Lower bounds from smaller clusters, for an exciton on a neutral donor with hole mass 8 and electron mass 1 in a plane

Four point charges move in a continuous plane, with H = Σ pᵢ²/2mᵢ + Σᵢ<ⱼ qᵢqⱼ/rᵢⱼ and ħ = 1. Particles 1 to 4 have charges +1, +1, −1, −1 and masses ∞, 8, 1, 1. E is the bottom of the spectrum, with identical particles symmetric in space. Labels such as 13 name groups of particles. Bound E by splitting H.

Bounds are rounded outwards (lower ones down, upper ones up). Gaps, and percentages of them, come from the printed numbers.

If H is split into pieces, E is at least the sum of their ground energies. An attraction −g/r with kinetic energy νk²/2, where the momentum k is conjugate to the separation, has the ground energy −2g²/ν. An isolated pair has ν = 1/mᵢ + 1/mⱼ:
attracting pairs | g | ν | energy alone
13, 14 | 1 | 1 | −2
23, 24 | 1 | 1.125 | −16/9

Drop the repulsions (12, 34) and divide each particle's kinetic energy equally among its attractions. Rounded down, the pairs get ν₁₃ = ν₁₄ = 0.5; ν₂₃ = ν₂₄ = 0.5625, so E ≥ −2[2 × 1/0.5 + 2 × 1/0.5625] ≥ −15.112. Better, particle 2 gives 0.5 to 23 and 0.5 to 24; 3 gives 0.53 to 13 and 0.47 to 23; 4 gives 0.53 to 14 and 0.47 to 24. Then ν₁₃ = ν₁₄ = 0.53; ν₂₃ = ν₂₄ = 0.5325, and E ≥ −2[2 × 1/0.53 + 2 × 1/0.5325] ≥ −15.059.

Any combination Σcₙpₙ with cⱼ − cᵢ = 1 (and c₁ = 0) is conjugate to the separation of i and j. A semidefinite program picks
k₁₃ = 0.168p₂ + p₃ + 0.069p₄, ν₁₃ = 0.625
k₁₄ = 0.168p₂ + 0.069p₃ + p₄, ν₁₄ = 0.625
k₂₃ = −0.26p₂ + 0.74p₃ − 0.088p₄, ν₂₃ = 0.663
k₂₄ = −0.26p₂ − 0.088p₃ + 0.74p₄, ν₂₄ = 0.663
To three decimals, Σνk² is 0.125p₂² + 0.996p₃² + 0.996p₄², and twice the kinetic energy is 0.125p₂² + p₃² + p₄². Unrounded, the latter minus the former is positive semidefinite. So E ≥ −2[2 × 1/0.625 + 2 × 1/0.663] ≥ −12.434.

A triple can also keep part of a repulsion. Each takes a positive part of the kinetic form, which fixes its three ν (rounded here, with their shares of the isolated values; the rest of each is spent in triples that lack that pair). Its energy is at least inf (hφ)/φ for its Hamiltonian h and any φ > 0 (Barta). Here log φ is a polynomial of 255 terms in compactified distances, and Bernstein expansions verify the infimum. With optimized shares:
134: potential −0.43/r₁₃ − 0.43/r₁₄ + 0.52/r₃₄, with ν₁₃ = 0.2886 (29%), ν₁₄ = 0.2886 (29%), ν₃₄ = 0.3902 (20%). Its pair 13 alone would have −1.281, and the triple is above −1.3090.
234: potential −0.37/r₂₃ − 0.37/r₂₄ + 0.48/r₃₄, with ν₂₃ = 0.2693 (24%), ν₂₄ = 0.2693 (24%), ν₃₄ = 0.1128 (5.6%). Its pair 23 alone would have −1.017, and the triple is above −1.0313.
123 (and likewise 124): potential −0.57/r₁₃ − 0.63/r₂₃ + 0.5/r₁₂, with ν₁₃ = 0.6185 (62%), ν₂₃ = 0.6880 (61%), ν₁₂ = 0.0136 (11%). Its pair 23 alone would have −1.154, and the triple is above −1.6552.
So E ≥ −1.3090 − 1.0313 − 2 × 1.6552 ≥ −5.651.

From above, 200 correlated Gaussians give E ≤ −4.489, in ball arithmetic. Relative to that energy:
pieces | E ≥ | gap | seconds
pairs, equal shares | −15.112 | 237% | –
pairs, tuned shares | −15.059 | 235% | –
pairs, mixed momenta | −12.434 | 177% | 0.02
triples | −5.651 | 26% | 160
Thus −5.651 ≤ E ≤ −4.489, from the row for triples. Triples close 85% of the gap that pairs leave.

The rest is uncertified. The triples' own trial energies add up to −5.581, so up to about 6.0% of their gap comes from bounding them, and the rest from the splitting. With the repulsions dropped, the best triples would give about −11.6. In the Gaussian state the repulsion is 2.00 (12) and 1.89 (34), or 49% of the pairs' gap of 7.945. Each triple's mean in that state exceeds its bound. The last column is the loss, relative to |E|, of the best splitting without that triple and its copies.
triple | mean | excess, over all copies | loss without it
134 | −0.8835 | 0.4255 | 14%
234 | −0.5878 | 0.4435 | 13%
123 (×2) | −1.5090 | 0.2924 | 77%

The relaxations' optimal ⟨1/r⟩, beside the Gaussian state's:
pairs | coupling | pairs' optimum | triples' optimum | Gaussians
12 | +1 | dropped | 1.9 | 2.00
13, 14 | −1 | 6.40 | 3.6 | 3.37
23, 24 | −1 | 6.03 | 3.4 | 3.07
34 | +1 | dropped | 1.0 | 1.89